The Hartree–Fock weight in BS⁻, from energy moments

BS⁻ has a bond of 1.69 Å, with z pointing from B to S. Ĥ is the Coulomb Hamiltonian of 10 electrons (12 more are frozen) in 8 orbitals: 5σ² 6σ² 2π⁴ 7σ² of Hartree–Fock (RHF) in aug-cc-pVDZ, and the 3 virtual combinations closest to the STO-3G space. Its rounded integrals define a finite-basis problem, not the continuum one. Energies are in mEh, with totals counted from E(RHF) = −422.223 Eh. The Fock levels are 5σ −727 (76% on S), 6σ −326 (67% on S), 2π −171 (83% on S), 7σ −114 (85% on B), 3π 447 (83% on B) and 8σ 821 (58% on B). Percentages are uncertified weights of orbitals on atoms and, below, of vectors in excitations i → a of the RHF determinant (only the largest are listed).

ψ is the lowest of 328 ¹A₁ states (in C₂v), with energy E₀. Bound w = |⟨Φ|ψ⟩|², for the RHF determinant Φ, from its Lanczos coefficients a_k (diagonal) and b_k, which encode its energy moments, and a sharp floor under the second level. Bounds are rounded outwards. Widths are taken from the printed bounds; other table entries, intermediate steps and diagnostics use unrounded values.

As exceptions, (V/D)², the share of the variance and the share of the slack come from the printed numbers.

The second ¹A₁ level (91% 2π → 3π), rounded down, is β = 241. A verified Cholesky factorization of Ĥ − β plus a rank-one term proves that only ψ lies below it (this step needs the whole matrix, and is not timed below). So w is Φ's whole weight below 241. These are the heaviest excitations in ψ, each with the norm V and mean energy D of its part of ĤΦ, and the first-order weight (V/D)² (all uncertified):
excitation | coupling V | energy D | (V/D)² | weight in ψ
2π² → 3π² | 124 | 1093 | 0.013 | 0.014
7σ² → 3π² | 58 | 549 | 0.011 | 0.0072
6σ 7σ → 3π² | 56 | 789 | 0.0050 | 0.0057
2π 7σ → 3π 8σ | 95 | 1096 | 0.0075 | 0.0051
6σ 2π → 3π 8σ | 109 | 1426 | 0.0058 | 0.0049

Their V² make up 62% of the variance, b₁² = 263.27². With a₁ = 0, Cantelli's inequality gives w ≥ 241²/(241² + 263.27²) ≈ 0.455. Next, a₂ = 1514.23, so the Ritz values are 757.115 ∓ √(757.115² + 263.27²) = −44.47 and 1558.70. As E₀ is below the first, averaging (Ĥ − 1558.70)² in Φ gives w ≤ (263.27² + 1558.70²)/1603.17² ≈ 0.973 (Gauss). For the other side, the pivots of the Lanczos matrix minus β start from d₁ = −241, with d₂ = 1514.23 − 241 + 263.27²/241 = 1560.8. Closing the chain with a* = β + b₂²/d₂ = 241 + 734.64²/1560.8 = 586.8 makes β an eigenvalue, with the levels −86.7, 241 and 1946.7 (Gauss–Radau) and the lowest eigenvector (1, −0.3293, 0.3592). No spectrum with these moments has less weight below β (Chebyshev–Markov–Stieltjes), so w ≥ 1/(1 + 0.3293² + 0.3592²) ≈ 0.808.

Repeating this for 10 steps (0.7 ms to find a_k and b_k), the lowest levels also enclose E₀ (Lehmann, Ritz). The last column uses the uncertified w = 0.94703:
k | a_k | b_k | d_k | a* | E₀ ≥ | E₀ ≤ | w ≥ | w ≤ | width/(1 − w)
1 | 0 | 263 | −241 | −47 | −287.6 | 0 | 0.455 | 1 | 10
2 | 1514 | 735 | 1561 | 587 | −86.7 | −44.4 | 0.808 | 0.973 | 3.1
3 | 2499 | 1349 | 1913 | 1193 | −63.5 | −51.1 | 0.898 | 0.961 | 1.2
4 | 3242 | 1635 | 2049 | 1545 | −57.9 | −53.4 | 0.927 | 0.955 | 0.53
5 | 3681 | 1732 | 2137 | 1645 | −56.1 | −54.2 | 0.938 | 0.952 | 0.26
6 | 3866 | 1874 | 2221 | 1822 | −55.38 | −54.65 | 0.9433 | 0.9493 | 0.11
7 | 4098 | 1916 | 2276 | 1853 | −55.12 | −54.80 | 0.9454 | 0.9484 | 0.057
8 | 3154 | 1178 | 1300 | 1309 | −55.03 | −54.90 | 0.9463 | 0.9476 | 0.025
9 | 2929 | 1769 | 1620 | 2173 | −54.994 | −54.941 | 0.94663 | 0.94727 | 0.012
10 | 4568 | 1768 | 2395 | 1546 | −54.976 | −54.955 | 0.94684 | 0.94713 | 0.0055

At k = 3, 78% of the slack is in the lower bound, whose spectrum puts 0.076 at 241. The true second level has no weight, and the heaviest excited levels have 0.0085 at 334 (80% 2π → 3π), 0.0031 at 501 (90% 7σ² → 3π²) and 0.011 at 709 (63% 6σ 7σ → 3π²), uncertified. Lowering β to 93 or 4 would leave w ≥ 0.771 or 0.368. Knowing E₀ = −54.96 would give Eckart's w ≥ 241/295.96 ≈ 0.814, and Gordon's w ≤ 1/(1 + (54.96/263.27)²) ≈ 0.959, and then [0.925, 0.952] at k = 2, [0.9404, 0.9488] at k = 3 and [0.9445, 0.9479] at k = 4.

Varying B–S, with new orbitals each time:
B–S | b₁ | a₂ | b₂ | β | w ≥ (Cantelli) | w at k = 2 | w later | heaviest excitation
1.50 Å | 274 | 1730 | 778 | 303 | 0.549 | [0.860, 0.977] | [0.9552, 0.9582] at k = 6 | 1.6% 2π² → 3π²
1.69 Å | 263 | 1514 | 735 | 241 | 0.455 | [0.808, 0.973] | [0.9454, 0.9484] at k = 7 | 1.4% 2π² → 3π²
2.00 Å | 247 | 1204 | 669 | 159 | 0.292 | [0.679, 0.963] | [0.9232, 0.9274] at k = 8 | 1.3% 2π 7σ → 3π 8σ
2.30 Å | 235 | 974 | 597 | 95 | 0.140 | [0.511, 0.951] | [0.8946, 0.8985] at k = 10 | 2.5% 7σ 2π → 3π 8σ
2.70 Å | 222 | 758 | 474 | 30 | 0.017 | [0.287, 0.932] | [0.8463, 0.8500] at k = 13 | 3.8% 7σ 2π → 3π 8σ

So w falls at each step from 1.50 Å to 2.70 Å.